Raising a lower bound one Pauli string at a time: 6 electrons in 4 orbitals of Co(CO)₄⁻ with its Co–C8 bond stretched to 2.35 Å

Co(CO)₄⁻, tetrahedral at the metal, with its Co–C8 bond stretched from 1.79 to 2.35 Å. Bond lengths in Å: Co–C6 1.79. We keep 6 electrons in 4 atom-centred combinations of RHF/6-31G orbitals, and freeze the other 78. They are 1 = sp(C2), 2 = d(Co), 3 = d′(Co), 4 = p(C6).

With 3 up and 3 down electrons there are 16 determinants, which fit in 4 qubits. Qubits 1 and 2 say which orbital has no up electron, as 00, 10, 01 or 11 for orbitals 1 to 4, and qubits 3 and 4 say which has no down electron. In Pauli strings, with rounded coefficients in millihartree and without its constant or any very small terms, H is defined as the average of this sum and its image under the exchange of qubits 1 ↔ 3 and 2 ↔ 4:
−140 X1 + 311 Z1 − 134 X2 + 361 Z2 − 63 X1X2 + 214 X1Z2 + 59 Y1Y2 − 123 Z1X2 + 316 Z1Z2 + 8 X1X3 + 38 Z1Z3 − 8 X1Z4 − 16 Z1X4 + 60 Z1Z4 + 4 X2X4 − 18 X2Z4 + 44 Z2Z4 + 5 X1X2Z3 − 5 X1Z2X3 + 13 X1Z2Z3 − 3 X1X2X4 + 5 X1X2Z4 − 2 X1Z2X4 + 15 X1Z2Z4 + 3 Z1X2X3 − 14 Z1Z2X3 + 4 Y1Y2X4 − 10 Z1X2Z3 + 21 Z1Z2Z3 + 5 Z1X2X4 − 13 Z1X2Z4 − 14 Z1Z2X4 + 14 Z1Z2Z4 + 7 X1X2X3X4 − 3 X1X2X3Z4 + 7 Y1Y2X3X4 − 4 X1X2Z3X4 + 9 X1X2Z3Z4 + 8 X1Z2X3Z4 + 3 Y1Y2X3Z4 + 28 X1Z2Z3Z4 + 7 Y1Y2Y3Y4 + 2 Y1Y2Z3X4 − 4 Y1Y2Z3Z4 + 4 Z1X2Z3X4 − 8 Z1X2Z3Z4 + 93 Z1Z2Z3Z4

E₀ is the lowest eigenvalue of this H. Its energy is linear in the moments, the expectation values of Pauli strings. As H is real, we can take the state to be real, so that strings with an odd number of Y's have moment zero. We also average the state over the exchange, so that a string and its image have the same moment. Minimizing ⟨H⟩ over all values of the moments that meet a chosen set of necessary conditions is a semidefinite program, and gives a lower bound (the moment or sum-of-squares hierarchy, or bootstrap).

The conditions that we impose are:
- Box bounds: every moment is within ±1.
- The square O†O has ⟨O†O⟩ ≥ 0 for every real combination O of the operators in a chosen basis, so that their moment matrix ⟨A†B⟩ is positive semidefinite. The basis can hold 1 and any string on one or two qubits, times i if it has an odd number of Y's. Products follow from X² = Y² = Z² = 1, XY = iZ, YZ = iX and ZX = iY. A moment enters the program when it first appears in H or in a condition, so a larger basis can bring new unknowns. So we test a candidate on the known part of its matrix, leaving out the operators whose products with it are new moments.

This H is small enough to diagonalize, so we do that first. To make a trial state, we take the main kets of the exact lowest state, and optimize and round their amplitudes. This trial state, which we don't normalize, gives an upper bound. Its kets give the qubits in order, with Z = 1 on 0 and Z = −1 on 1.
ψ = 20|1101⟩ + 20|0111⟩ + 16|0101⟩ + 14|1111⟩ + 5|0100⟩ + 5|0001⟩ + 4|1100⟩ + 4|0011⟩ + |0000⟩
Its energy is U ≈ −687.182. By the gap we mean U minus the lower bound, and by a gain or loss a rise or fall of the lower bound. We also use E₀ to judge our progress and decide when to stop.

We start with these operators in the basis:
Basis: 1, X1, Z1, X2, Z2, X3, Z3, X4, Z4
The bound is then −1216.

At each step we look for single operators or small groups that would rule out the current minimizer, and shortlist them, mainly by cheap estimates that use ψ. We try each candidate by solving again, and keep the one that raises the bound most per operator. Those that we show or work through are picked afterwards: the winner, and a sample that favours large gains and violations. Choices are made before rounding, and ties or very near ties are broken arbitrarily. Gains, losses and computed bounds follow from the rounded gaps, so a very small gain or loss shows as zero. Moments, matrix entries, weights and other diagnostics are each rounded from unrounded values, so they can disagree in the last digits, or show as zero when small. Numbers are computed in floating point unless they are called proved. Proved bounds are rounded outwards, and the windows between them come from the printed numbers. By the minimizer we mean the optimal moments, taken near their analytic centre if they aren't unique.

In tables, O combines the new operators, and perhaps some already in the basis, so that its square has a negative average at the minimizer.

Steps 1 to 10, showing only what we keep:
step | gap | add | O | ⟨O†O⟩ | in ψ | gain
1 | 529 | Z1Z2 | Z3 + 0.9 Z1 + 0.9 Z1Z2 | −1.8 | 1.1 | 147
2 | 382 | X3Z4 | X1 − X3Z4 − 1 | −2.9 | 1.2 | 87
3 | 295.1 | Z3X4 | Z1 + Z1Z2 − Z3X4 | −2.7 | 1.1 | 94.1
4 | 201.0 | iY3Z4 | Z3 + 0.7 Z1 + 0.7 iY3Z4 | −0.63 | 0.33 | 24.2
5 | 176.8 | Z3Z4 | Z3Z4 + 0.7 Z1Z2 − 0.7 iY3Z4 | −0.68 | 0.30 | 69.8
6 | 107.0 | X1X2 | X1X2 + 0.9 Z3 − 0.7 X4 + 0.7 Z3Z4 | −3.5 | 1.3 | 25.0
7 | 82.0 | iY4 | X4 − 0.9 iY4 + 0.9 X1X2 + 0.8 Z3Z4 | −1.1 | 1.2 | 16.5
8 | 65.5 | X1Z2 | X1Z2 + X3Z4 + 1 | −2.6 | 1.2 | 15.2
9 | 50.3 | Y3Y4 | Y3Y4 + 0.7 X1Z2 + 0.7 Z3X4 − 0.6 Z1Z2 | −2.1 | 1.0 | 13.8
10 | 36.5 | Y1Y2 | Y1Y2 + Y3Y4 + Z3X4 | −2.8 | 1.1 | 8.7

The dual solution is a certificate: it writes ⟨H⟩ as the bound plus nonnegative terms, such as weighted squares. A term's slack is its value in ψ, so the slacks add up to the gap and show where the bound, or ψ, falls short. In a tight certificate, an operator's square can therefore have a large weight only if the operator nearly annihilates ψ. A certificate's split into squares isn't unique, so squares that we quote in different places can come from different splits.

Step 11. The gap is 27.83. We try 49 candidates, and show 6.
The off-diagonal moments that lower the minimizer's energy most, relative to ψ, are ⟨X1X2X3X4⟩ = −1 (0.04 in ψ; coefficient 7 in ⟨H⟩, counting every term with this moment), ⟨Z1X2⟩ = 0.29 (0.25 in ψ; coefficient −123 in ⟨H⟩) and ⟨Y1Y2Y3Y4⟩ = −0.73 (0.04 in ψ; coefficient 7 in ⟨H⟩).
add | O | ⟨O†O⟩ | in ψ | gain
iY1X2 | Y1Y2 + 0.8 iY1X2 + 0.8 Y3Y4 + 0.5 X1 | −0.72 | 0.73 | 7.36
X1Z3 | X4 − 0.8 iY4 − 0.7 X1Z3 + 0.3 Z3 − 0.2 X3 | −0.19 | 0.079 | 6.28
Z1Z3 | X1 + X3 − 0.7 Z1Z3 − 1.9 | −0.54 | 0.25 | 6.02
iZ2Y4 | Z3Z4 − 0.8 iY3Z4 + 0.4 Z1Z2 + 0.4 iZ2Y4 | −0.063 | 0.069 | 0.91
X3X4 | X1X2 + X3X4 − 0.6 X2 − 0.6 X4 | −1.4 | 0.48 | 5.94
iY3X4 | Y3Y4 + 0.8 Y1Y2 + 0.8 iY3X4 + 0.5 X3 | −0.72 | 0.73 | 7.10
We keep iY1X2. To see why iY1X2 and Y1Y2 go together, note that iY1X2|1101⟩ = −Y1Y2|1101⟩. So this ket of ψ is annihilated by iY1X2 + Y1Y2. Its square averages to 0.13 in ψ, against 1.0 for iY1X2 alone. The new certificate has iY1X2 in the square of Z2 + 0.84 Z1 − 0.81 iY1X2 − 0.43 Y1Y2 + 1.7 + …, with weight 21, and its cross terms with iY1X2 supply 35 of the coefficient 59 of ⟨Y1Y2⟩ in ⟨H⟩.

Step 12. The gap is 20.47. We try 50 candidates, and show 9.
Terms with most slack, taking at most one from each block: 7.0(1 + ⟨X1X2X3X4⟩) has 7; 4.0(1 + ⟨Z1X2Z3X4⟩) has 4.2.
Off the diagonal, the energy is lowered most by ⟨X1X2X3X4⟩ = −1 (0.04 in ψ; coefficient 7 in ⟨H⟩), ⟨Z1X2Z3X4⟩ = −1 (0.06 in ψ; coefficient 4 in ⟨H⟩) and ⟨X1X3⟩ = 0.60 (0.93 in ψ; coefficient 8 in ⟨H⟩).
The minimizer has ⟨Z1X2X4⟩ = 0.346 (0.06 in ψ; coefficient 5 in ⟨H⟩), ⟨Z1Z3⟩ = −0.37 (−0.25 in ψ), ⟨X1Z2⟩ = −0.888 and ⟨Y1Y2X4⟩ = −0.12. For O = Z3X4 + 0.8 Y3Y4 + 0.5 Z1X4 − 0.4 X2,
⟨O†O⟩ = 2.05 + 1.6⟨X1Z2⟩ + ⟨Z1Z3⟩ − 1.2⟨Z1X2X4⟩ − 0.64⟨Y1Y2X4⟩ = 2.050 − 1.421 − 0.370 − 0.415 + 0.077 = −0.079, against 0.28 in ψ.
Adding Z1X4 gains 1.12.
Other candidates:
add | O | ⟨O†O⟩ | in ψ | gain
Z1X2 | Z1X2 + Z3X4 + 0.6 Y1Y2 + 0.6 Y3Y4 | −1.4 | 0.50 | 4.13
X1X3 | X1 + X3 − X1X3 − 1 | −0.64 | 0.31 | 2.36
X1Z4 | Z4 − 0.9 X1 − 0.9 X1Z4 − 0.6 X3Z4 − 0.5 X1Z2 | −0.12 | 0.13 | 1.01
Z2X3 | Z2 − 0.9 X3 − 0.9 Z2X3 − 0.6 X1Z2 − 0.5 X3Z4 | −0.12 | 0.13 | 1.05
X2X4 | Z3 + 0.8 iY3Z4 + 0.5 Z1 − 0.4 X2X4 − 0.2 Z3X4 | −0.14 | 0.22 | 0.85
iY2X4 | Z1Z2 + 0.9 Z1 − 0.3 iY2X4 − 0.2 X1X2 + 0.2 Y1Y2 | −0.024 | 0.093 | 0.11
X3X4 | X1X2 + X3X4 − 0.6 X2 − 0.6 X4 | −1.4 | 0.48 | 6.58
iZ3Y4 | Z3X4 − 0.8 iZ3Y4 − 0.5 X1X2 | −0.16 | 0.33 | 1.32
We keep X3X4. Note that X3X4|0101⟩ = iY4|0111⟩. These kets have amplitudes 16 and 20 in ψ, so they cancel in X3X4 − 0.8 iY4. Its square averages to 0.15 in ψ, against 1.0 for X3X4 alone. The new certificate has X3X4 in the square of X1X2 − Z2 + 0.8 X3X4 − 1.34 + …, with weight 4.4, and its cross terms with X3X4 supply all of the coefficient 7 of ⟨X1X2X3X4⟩ in ⟨H⟩.

Step 13. The gap is 13.89. We try 49 candidates, and show 8.
Terms with most slack: the square of Z3Z4 + 0.65 Z4 − 0.52 iY3Z4 + 1.59 + … with weight 49 has 4.3; 4.0(1 + ⟨Z1X2Z3X4⟩) has 4.2.
Off the diagonal, the energy is lowered most by ⟨Z1X2Z3X4⟩ = −1 (0.06 in ψ; coefficient 4 in ⟨H⟩), ⟨X1X3⟩ = 0.56 (0.93 in ψ; coefficient 8 in ⟨H⟩) and ⟨X1Z2X3Z4⟩ = 0.62 (0.93 in ψ; coefficient 8 in ⟨H⟩).
The minimizer has ⟨X1Z2X3⟩ = −0.65 (−0.93 in ψ; coefficient −5 in ⟨H⟩), ⟨Z1Z3⟩ = −0.38 (−0.25 in ψ), ⟨X1⟩ = 0.87 and ⟨X1Z2⟩ = −0.89. For O = Z3 − 0.5 X1Z3 + 0.5 iY3Z4 + 0.4 Z1,
⟨O†O⟩ = 1.66 − ⟨X1⟩ + ⟨X1Z2⟩ + 0.8⟨Z1Z3⟩ − 0.5⟨X1Z2X3⟩ = 1.660 − 0.870 − 0.890 − 0.304 + 0.325 = −0.079, against 0.073 in ψ.
Adding X1Z3 gains 3.90.
Other candidates:
add | O | ⟨O†O⟩ | in ψ | gain
Z1X2 | Z1X2 + 0.8 Z3X4 − 0.7 iY1X2 | −0.68 | 0.93 | 3.59
Z1X2, Z1X4, X2Z3 | Z1X2 + Z1X4 + X2Z3 + Z3X4 | −2.3 | 3.5 | 5.78
Z1Z3 | X3 + 0.8 X1 − 0.6 Z1Z3 + 0.5 Z4 − 1.2 | −0.30 | 0.16 | 4.55
Z1Z3, X2X4 | Z1Z3 + 0.9 X2X4 + 0.6 X1Z2 + 0.9 | −0.76 | 1.7 | 8.87
X2Z3 | X4 − 0.9 iY4 + 0.3 X2 − 0.3 X2Z3 + 0.2 iY3Z4 − 0.3 | −0.046 | 0.16 | 0.79
Z2X3 | Z2 − X3 − Z2X3 + 1 | −0.17 | 0.012 | 1.38
iX2Y4 | Z4 + 0.9 X3 + 0.8 X3Z4 − 0.5 X3X4 + 0.4 iX2Y4 + 0.9 | −0.046 | 0.17 | 0.21
We keep Z1Z3.

Step 14. The gap is 9.34. We try 50 candidates, and show 8.
Off the diagonal, the energy is lowered most by ⟨Z1X2Z3X4⟩ = −1 (0.06 in ψ; coefficient 4 in ⟨H⟩), ⟨Y1Y2Y3Y4⟩ = −0.17 (0.04 in ψ; coefficient 7 in ⟨H⟩) and ⟨X1X2X3X4⟩ = −0.16 (0.04 in ψ; coefficient 7 in ⟨H⟩).
The minimizer has ⟨Z1X2Z3X4⟩ = −1 (0.06 in ψ; coefficient 4 in ⟨H⟩) and ⟨X1⟩ = 0.89. For O = Z1X2 − 0.7 iY1X2 + 0.7 Z3X4,
⟨O†O⟩ = 1.98 − 1.4⟨X1⟩ + 1.4⟨Z1X2Z3X4⟩ = 1.98 − 1.25 − 1.40 = −0.67, against 0.77 in ψ.
Adding Z1X2 would constrain ⟨Z1X2Z3X4⟩, whose box-bound term has slack 4.2. It gains 3.94.
Other candidates:
add | O | ⟨O†O⟩ | in ψ | gain
iY3 | iY3 + Z3Z4 + 0.6 Z1Z2 − 0.3 Z3X4 + 0.2 Z1 − 0.13 Z2 | −0.022 | 0.021 | 1.35
iX1Y2 | iX1Y2 + 0.8 Z3X4 − 0.6 X2 − 0.6 X1X2 + 0.6 Y3Y4 − 0.3 X3Z4 | −0.25 | 0.16 | 1.07
Z1X4 | Z3X4 − 0.8 X2 + 0.8 Y3Y4 + 0.5 Z1X4 + 0.4 X1X2 − 0.3 Z3 | −0.19 | 0.24 | 0.94
Z1X4, X2Z3, iY2Z3 | X2Z3 + 0.7 Z1X4 − 0.7 iY2Z3 | −0.67 | 0.75 | 5.34
Z2Z3 | Z3 − 0.6 Z2 + 0.6 Z2Z3 − 0.5 Z4 + 0.5 Z3Z4 − 1 | −0.0084 | 0.076 | 0.67
X2X4 | X2X4 + 0.9 Z1Z3 − 0.5 Z1 − 0.5 Z3 | −0.47 | 2.0 | 4.32
iX3Y4 | X3X4 − 0.9 iY4 + 0.8 X4 − 0.8 iX3Y4 + 0.5 X1Z2 + 0.2 X1X2 | −0.050 | 0.11 | 1.47
We keep X2X4.

Step 15. The gap is 5.02. We try 45 candidates.
Off the diagonal, the energy is lowered most by ⟨Z1X2Z3X4⟩ = −0.46 (0.06 in ψ; coefficient 4 in ⟨H⟩), ⟨X1Z2Z4⟩ = 0.75 (0.87 in ψ; coefficient 15 in ⟨H⟩), ⟨Y1Y2Y3Y4⟩ = −0.19 (0.04 in ψ; coefficient 7 in ⟨H⟩) and ⟨Z1X2⟩ = 0.260 (0.247 in ψ; coefficient −123 in ⟨H⟩).
As a check, we then solve for each operator not yet in the basis, with these gains: iY1 → 1.12; iY2 → 0.21; iY3 → 1.13; iX1Y2 → 0.88; iY1Z2 → 0.03; Z1X2 → 0.91; iZ1Y2 → 0.13; X1X3 → 1.16; iX1Y3 → 0.72; X1Z3 → 0.83; iY1X3 → 0.47; Y1Y3 → 0.03; iY1Z3 → 0.57; Z1X3 → 1.17; iZ1Y3 → 0.88; X1X4 → 1.44; iX1Y4 → 0.23; X1Z4 → 2.16; iY1X4 → 0.41; Y1Y4 → 0.00; iY1Z4 → 0.25; Z1X4 → 0.63; iZ1Y4 → 0.20; Z1Z4 → 1.50; X2X3 → 0.33; iX2Y3 → 0.14; X2Z3 → 0.54; iY2X3 → 0.22; Y2Y3 → 0.00; iY2Z3 → 0.14; Z2X3 → 1.97; iZ2Y3 → 0.50; Z2Z3 → 0.75; iX2Y4 → 0.47; X2Z4 → 0.63; iY2X4 → 0.41; Y2Y4 → 0.01; iY2Z4 → 0.53; Z2X4 → 1.36; iZ2Y4 → 0.60; Z2Z4 → 1.58; iX3Y4 → 1.12; iY3X4 → 0.06; iZ3Y4 → 0.31.
The best of these is also the best of our candidates. We keep X1Z4. Note that X1Z4|0101⟩ = Z4|1101⟩. These kets have amplitudes 16 and 20 in ψ, so they cancel in X1Z4 − 0.8 Z4. Its square averages to 0.15 in ψ, against 1.0 for X1Z4 alone. The new certificate has X1Z4 in the square of Z4 − 0.77 X1 − 0.77 X1Z4 − 0.49 + …, with weight 42, and its cross terms with X1Z4 supply −64 of the coefficient −140 of ⟨X1⟩ in ⟨H⟩.

If a square averages to −v at the minimizer, forcing it up to zero should raise the bound by about kv²/2, where k is its stiffness. A new operator often gains more than that, since it allows other squares too. One extra solve gives the stiffness of every square: 1/k = gᵀ(∇²Φ)⁻¹g, where g is the gradient of that average with respect to the independent moments, and Φ = −μ Σ log det is the interior-point solver's barrier, summed over the blocks and scalar inequalities, at the central path's point with μ = gap/200. These estimates can be a poor guide, so we leave them out at steps where box bounds account for much of the gap.

Step 16. The gap is 2.861. We try 44 candidates, and show 6.
Off the diagonal, the energy is lowered most by ⟨Z1X2Z3X4⟩ = −0.25 (0.06 in ψ; coefficient 4 in ⟨H⟩), ⟨Z1X2⟩ = 0.256 (0.247 in ψ; coefficient −123 in ⟨H⟩), ⟨X1X2X3X4⟩ = −0.08 (0.04 in ψ; coefficient 7 in ⟨H⟩) and ⟨Y1Y2Y3Y4⟩ = −0.03 (0.04 in ψ; coefficient 7 in ⟨H⟩).
The minimizer has ⟨Z1X2Z3X4⟩ = −0.25 (0.06 in ψ; coefficient 4 in ⟨H⟩), ⟨X1Z2⟩ = −0.92, ⟨Y1Y2Y3Y4⟩ = −0.03 and ⟨Y1Y2Z3X4⟩ = −0.01. For O = Z1X2 + Z3X4 + 0.9 Y1Y2 + 0.9 Y3Y4,
⟨O†O⟩ = 3.62 + 2⟨Z1X2Z3X4⟩ + 3.6⟨X1Z2⟩ + 3.6⟨Y1Y2Z3X4⟩ + 1.62⟨Y1Y2Y3Y4⟩ = 3.62 − 0.50 − 3.31 − 0.04 − 0.05 = −0.28, against 0.26 in ψ.
Adding Z1X2 would give the enlarged matrix the lowest eigenvalue −0.12, whose eigenvector's square has stiffness 33, which suggests a gain of 0.24. It gains 0.494.
Other candidates:
add | lowest eigenvector of the enlarged matrix | eigenvalue −v | eigenvector's square in ψ | k | kv²/2 | gain
Z1X2, Z1X4, X2Z3 | 0.5 Z1X2 + 0.5 Z3X4 + 0.4 Y3Y4 + 0.3 Y1Y2 + … | −0.20 | 0.029 | 32 | 0.64 | 1.327
X2Z4 | 0.5 Z4 + 0.4 Z2 − 0.3 Z1Z3 + 0.3 X2Z4 + … | −0.0092 | 0.023 | 3000 | 0.13 | 0.197
iY2X4 | 0.5 X2X4 − 0.5 iY2X4 − 0.3 Z2 + 0.4 + … | −0.050 | 0.053 | 200 | 0.25 | 0.412
Z2X4 | 0.4 X4 + 0.4 Z2 + 0.3 Z4 + 0.3 Z2X4 + … | −0.0088 | 0.016 | 4800 | 0.19 | 0.272
iX3Y4 | 0.6 X3X4 − 0.5 iX3Y4 + 0.3 X1X2 − 0.3 X2 + … | −0.029 | 0.022 | 3300 | 1.4 | 0.793
We keep iX3Y4. Note that iX3Y4|1101⟩ = X3X4|1101⟩. So this ket of ψ is annihilated by iX3Y4 − X3X4. Its square averages to 0.13 in ψ, against 1.0 for iX3Y4 alone. The new certificate has iX3Y4 in the square of Z3Z4 − 0.88 iY3Z4 − 0.83 iX3Y4 + 0.71 X3X4 + 0.99 + …, with weight 20, and its cross terms with iX3Y4 supply −29 of the coefficient −123 of ⟨Z1X2⟩ in ⟨H⟩.

Step 17. The gap is 2.068. We try 42 candidates, and show 12.
Terms with most slack: the square of Z4 − 0.7 X1Z4 − 0.68 X1 − 0.48 + … with weight 46 has 1.3.
The minimizer has ⟨Z1X2Z3X4⟩ = −0.25 (0.06 in ψ; coefficient 4 in ⟨H⟩), ⟨X1Z2⟩ = −0.922, ⟨Y1Y2Y3Y4⟩ = −0.04 and ⟨Y1Y2Z3X4⟩ = 0.008. For O = Z1X2 + Z3X4 + 0.9 Y1Y2 + 0.9 Y3Y4,
⟨O†O⟩ = 3.62 + 2⟨Z1X2Z3X4⟩ + 3.6⟨X1Z2⟩ + 3.6⟨Y1Y2Z3X4⟩ + 1.62⟨Y1Y2Y3Y4⟩ = 3.62 − 0.50 − 3.32 + 0.03 − 0.06 = −0.23, against 0.26 in ψ.
Adding Z1X2 would give eigenvalue −0.11 and stiffness 41, so we expect 0.25. It gains 0.443.
Gains from other candidates: Z1X2, Z1X4 and X2Z3 → 0.917; X1X3 → 0.095; X1Z3 → 0.206; iZ1Y3 → 0.162; X1X4 → 0.151; iY1X4 and iY2X4 → 0.728; Z1Z4 and Z2Z3 → 0.546; iX2Y4 → 0.356; X2Z4 → 0.128; iY2X4 → 0.432; iZ3Y4 → 0.264.
We keep Z1X2.

Step 18. The gap is 1.625. We try 43 candidates, and show 8.
Off the diagonal, the energy is lowered most by ⟨Y1Y2Y3Y4⟩ = −0.05 (0.04 in ψ; coefficient 7 in ⟨H⟩), ⟨Z1X2Z3X4⟩ = −0.09 (0.06 in ψ; coefficient 4 in ⟨H⟩) and ⟨X1X2X3X4⟩ = −0.03 (0.04 in ψ; coefficient 7 in ⟨H⟩).
add | eigenvector | −v | in ψ | k | kv²/2 | gain
iY1Z2 | 0.5 iY1Z2 + 0.5 Y1Y2 + 0.5 iY1X2 − 0.2 Z1Z2 + … | −0.0046 | 0.0048 | 9600 | 0.10 | 0.118
iZ1Y3 | 0.4 Z3X4 + 0.4 Y3Y4 − 0.4 iZ1Y3 + 0.3 Z1X2 + … | −0.0068 | 0.018 | 1200 | 0.028 | 0.040
iX1Y4 | 0.5 X1Z4 + 0.4 X1 − 0.3 iX1Y4 − 0.4 + … | −0.0058 | 0.0037 | 3900 | 0.066 | 0.138
Z1X4 | 0.5 Z3X4 + 0.5 Y3Y4 + 0.3 Z1X2 + 0.2 Z1X4 + … | −0.033 | 0.016 | 580 | 0.32 | 0.335
iZ1Y4 | 0.6 Z3X4 + 0.5 Y3Y4 + 0.4 Z1X2 + 0.2 iZ1Y4 + … | −0.020 | 0.018 | 560 | 0.11 | 0.240
X2Z3 | 0.6 Z1X2 + 0.3 Z3X4 + 0.3 Y1Y2 + 0.2 X2Z3 + … | −0.037 | 0.018 | 410 | 0.28 | 0.371
Z2Z3 | 0.4 Z1X2 + 0.4 Z2Z3 + 0.3 Z3X4 − 0.3 + … | −0.017 | 0.016 | 1500 | 0.22 | 0.347
iZ3Y4 | 0.6 Z3X4 − 0.5 iZ3Y4 + 0.3 Z1X2 + 0.2 Z3Z4 + … | −0.027 | 0.016 | 750 | 0.27 | 0.376
We keep iZ3Y4. Note that iZ3Y4|1101⟩ = Z3X4|1101⟩. So this ket of ψ is annihilated by iZ3Y4 − Z3X4. Its square averages to 0.13 in ψ, against 1.0 for iZ3Y4 alone. The new certificate has iZ3Y4 in the square of iZ3Y4 − 0.89 Z3X4 + 0.76 iY4 − 0.71 Z3Z4 + …, with weight 15, and its cross terms with iZ3Y4 supply −21 of the coefficient −134 of ⟨X2⟩ in ⟨H⟩.

Step 19. The gap is 1.249. We try 43 candidates, and show 7.
Terms with most slack: the square of Z2 − 0.9 iX3Y4 + 0.86 X1 + 1.53 + … with weight 12 has 0.52.
add | eigenvector | −v | in ψ | k | kv²/2 | gain
Z1X3, Z1Z4 | 0.4 Z1X3 + 0.4 Z1Z4 + 0.4 Y1Y2 + 0.3 Y3Y4 + … | −0.0095 | 0.0052 | 5400 | 0.24 | 0.324
X1X4 | 0.4 X1Z4 + 0.3 Z3Z4 + 0.3 Z1Z2 − 0.3 X1X4 + … | −0.0062 | 0.0049 | 6300 | 0.12 | 0.277
iY1X4 | 0.4 iY1X2 + 0.4 Y1Y2 + 0.09 iY1X4 − 0.4 + … | −0.0058 | 0.0029 | 16000 | 0.27 | 0.195
Z1X4 | 0.6 Y3Y4 + 0.4 Y1Y2 + 0.3 Z3X4 + 0.2 Z1X4 + … | −0.018 | 0.0063 | 1500 | 0.24 | 0.216
X2Z3 | 0.6 Z1X2 + 0.4 Z3X4 − 0.3 iZ3Y4 + 0.2 X2Z3 + … | −0.022 | 0.0061 | 440 | 0.11 | 0.151
iY2Z4 | 0.4 Z1 + 0.3 Z1Z2 + 0.1 iY2Z4 − 0.4 + … | −0.0016 | 0.0050 | 28000 | 0.036 | 0.048
Z2X4 | 0.4 X1Z4 + 0.3 Z3 + 0.3 Z2X4 + 0.3 X1 + … | −0.0073 | 0.0066 | 3500 | 0.093 | 0.278
We keep Z2X4. The new certificate has Z2X4 in the square of X1Z4 + 0.9 X3X4 − 0.9 iX3Y4 + 0.43 Z2X4 − 0.3 + …, with weight 20, and its cross terms with Z2X4 supply −5.1 of the coefficient −18 of ⟨X2Z4⟩ in ⟨H⟩.

Step 20. The gap is 0.971. We try 41 candidates, and show 6.
Off the diagonal, the energy is lowered most by ⟨Y1Y2Y3Y4⟩ = −0.03 (0.04 in ψ; coefficient 7 in ⟨H⟩), ⟨Y1Y2X3X4⟩ = −0.10 (−0.04 in ψ; coefficient 7 in ⟨H⟩) and ⟨X1X2X3X4⟩ = 0.00 (0.04 in ψ; coefficient 7 in ⟨H⟩).
add | eigenvector | −v | in ψ | k | kv²/2 | gain
iY2 | 0.5 iY1X2 + 0.5 Y1Y2 − 0.3 iY2 + 0.3 X2 + … | −0.0018 | 0.0042 | 44000 | 0.071 | 0.052
X1X4 | 0.4 Z1Z2 + 0.4 Y1Y2 − 0.3 X1X4 + 0.3 iY1X2 + … | −0.0046 | 0.0025 | 7800 | 0.083 | 0.153
Z1X4 | 0.5 Y3Y4 + 0.4 Y1Y2 + 0.3 iY1X2 + 0.2 Z1X4 + … | −0.015 | 0.0045 | 1800 | 0.20 | 0.188
Z1X4, X2Z3, iY2X4 | 0.4 Z1X2 − 0.4 X2X4 + 0.3 iY2X4 − 0.4 + … | −0.031 | 0.0059 | 250 | 0.12 | 0.277
X2Z3 | 0.5 Z1X2 + 0.4 Z3X4 − 0.3 iZ3Y4 + 0.2 X2Z3 + … | −0.018 | 0.0046 | 550 | 0.089 | 0.135
iZ2Y3, Z2Z3 | 0.5 Z2Z3 − 0.4 iZ2Y3 + 0.3 Z3Z4 − 0.3 + … | −0.0081 | 0.0035 | 3400 | 0.11 | 0.217
We keep Z1X4.

With 20 operators added, the bound is −687.965 and the gap is 0.783. We stop here, because little is left to gain in this way.

Putting every allowed operator into the basis would leave a gap of 0.527.

The sum-of-squares certificate for the conditions that we chose, rounded to rational numbers and verified in exact arithmetic, proves E₀ ≥ −687.966. These are some of its main squares:
weight | operator | slack
92 | iY3Z4 − 0.86 Z3Z4 − 0.5 Z1Z2 + 0.26 iY4 + … | 0.15
50 | Z4 + 0.58 Z3Z4 + 0.5 Z3 + 0.91 + … | 0.06
21 | iZ3Y4 − 0.75 Z3X4 + 0.53 iY4 + 0.46 Z3 + … | 0.15
18 | iX3Y4 − 0.85 X3X4 − 0.73 X1Z4 − 0.71 X1 + … | 0.26
13 | Z1Z2 + 0.78 Z1 + 0.75 X1Z2 + 2.23 + … | 0.13
5.1 | Z3X4 + 0.94 iY1X2 + 0.8 Y3Y4 + 0.78 Y1Y2 + … | 0.03

With the trial state, we have proved −687.966 ≤ E₀ ≤ −687.182, a window of 0.784. Our earlier diagonalization gave E₀ ≈ −687.709, so the lower bound is off by 0.257 and the upper by 0.527.